How a potential on C3 polarizes the rest of azete

Azete, C₃H₃N, is the planar ring N–CH–CH–CH, numbered 1 to 4 in that order. The ring atoms lie on a circle in the yz plane, with z pointing from its centre to N1 and numbers increasing from +z towards +y, and outside bonds are radial. It has N1–C2 = 1.28, C2–C3 = 1.55, C3–C4 = 1.34, C4–N1 = 1.55 and C–H = 1.09 Å. Ĥ is the Coulomb Hamiltonian of 4 π electrons (24 more are frozen) in 4 orbitals: π₁² π₂² of Hartree–Fock (RHF) in cc-pVDZ, and the 2 virtual π combinations closest to the STO-3G space. Its rounded integrals define a finite-basis problem, not the continuum one. Energies are in Eh, with totals counted from E(RHF) = −169.648 Eh. The Fock levels are π₁ −0.521 (34% on N1), π₂ −0.316 (34% on C3), π₃ 0.171 (32% on C2) and π₄ 0.360 (28% on C3). Percentages are uncertified weights of orbitals on atoms and, below, of vectors in excitations i → a of the RHF determinant (only the largest are listed).

ψ is the lowest of 20 ¹A′ states (in Cs), with energy E₀. Let O_b be the number of π electrons on atom b, in Löwdin-orthogonalized projections of the valence STO-3G functions. Adding −εO_a to Ĥ, where a is C3, changes ⟨O_b⟩ by εR_b to first order. Bound R_b, first when b is C4. Bounds are rounded outwards. Widths are taken from the printed bounds; other table entries, intermediate steps and diagnostics use unrounded values.

As an exception, the self-response's ratio to the uncoupled one comes from the printed numbers. Its range is rounded outwards.

R_b = 2⟨f|K⁻¹|g⟩, where K = Ĥ − E₀, and f and g are the parts of O_aψ and O_bψ orthogonal to ψ. An untimed diagonalization, then verified, supplies ψ and the gap in K ⪰ Δ for each symmetry in which f has a part:
symmetry | states | lowest state | Δ | f consists of | ‖f‖ | ‖g‖ | ⟨f, g⟩
¹A′ | 19 | 64% π₂ → π₃ | 0.270 | 34% π₂ → π₄ and 24% π₁ → π₄ | 0.5495 | 0.5473 | −0.2963

For any x and y, with residuals r = f − Kx and s = g − Ky, J = ⟨f, y⟩ + ⟨x, s⟩ is off by ⟨r|K⁻¹|s⟩. As ‖2K⁻¹ − 1/Δ‖ ≤ 1/Δ, R_b lies in 2J + (⟨r, s⟩ ± ‖r‖‖s‖)/Δ (Barnsley–Robinson). With x = y = 0 this is (−0.2963 ± 0.5495×0.5473)/0.270 ≈ [−2.22, 0.02]. Taking x = f/ω, with f's mean excitation energy ω = 0.517, and y likewise, gives −1.1597 + (−0.02011 ± 0.1398×0.1493)/0.270 ≈ [−1.32, −1.15]. Later rows make J stationary in larger spaces: the span of O_cψ over all atoms c, or excitations of the determinant. Widths are relative to the uncertified R_b = −1.27.
x and y | dimension | ms | 2J | centre shift | ± | R_b | relative width | R_a
x = y = 0 | 0 | 0.4 | 0 | −1.097 | 1.114 | [−2.22, 0.02] | 176% | [0.00, 2.24]
x ∝ f, y ∝ g | 1 | 0.4 | −1.16 | −0.074 | 0.077 | [−1.32, −1.15] | 13% | [1.16, 1.32]
span of all O_cψ | 3 | 0.7 | −1.162 | −0.081 | 0.082 | [−1.33, −1.16] | 13% | [1.17, 1.33]
singles | 4 | 0.5 | −1.141 | −0.292 | 0.305 | [−1.74, −1.12] | 49% | [1.13, 1.75]
up to doubles | 14 | 0.4 | −1.143 | −0.294 | 0.294 | [−1.74, −1.14] | 47% | [1.14, 1.74]
up to triples | 18 | 0.5 | −1.274959 | −0.000082 | 0.000082 | [−1.27513, −1.27495] | 0.014% | [1.27972, 1.27989]

The 3 vectors made from the correlated ψ give an interval 3.5 times narrower than the 14 excitations of the determinant.

For all atoms, beside the uncertified sum over uncoupled RHF orbitals:
b | bonds from C3 | ⟨f, g⟩ | uncoupled | x ∝ f, y ∝ g | span of all O_cψ | up to triples | first of all the trial spaces to fix the sign
C3 | 0 | 0.3019 | 1.557 | [1.16, 1.32] | [1.17, 1.33] | [1.27972, 1.27989] | x ∝ f, y ∝ g
C2 | 1 | −0.0182 | −0.050 | [−0.25, −0.09] | [−0.26, −0.10] | [−0.2098, −0.2083] | x ∝ f, y ∝ g
C4 | 1 | −0.2963 | −1.559 | [−1.32, −1.15] | [−1.33, −1.16] | [−1.27513, −1.27495] | x ∝ f, y ∝ g
N1 | 2 | 0.0125 | 0.052 | [0.08, 0.24] | [0.09, 0.26] | [0.2035, 0.2050] | x ∝ f, y ∝ g

The signs provably alternate with the number of bonds. By the best bounds on R_a, the self-response is 0.82 to 0.83 times the uncoupled one.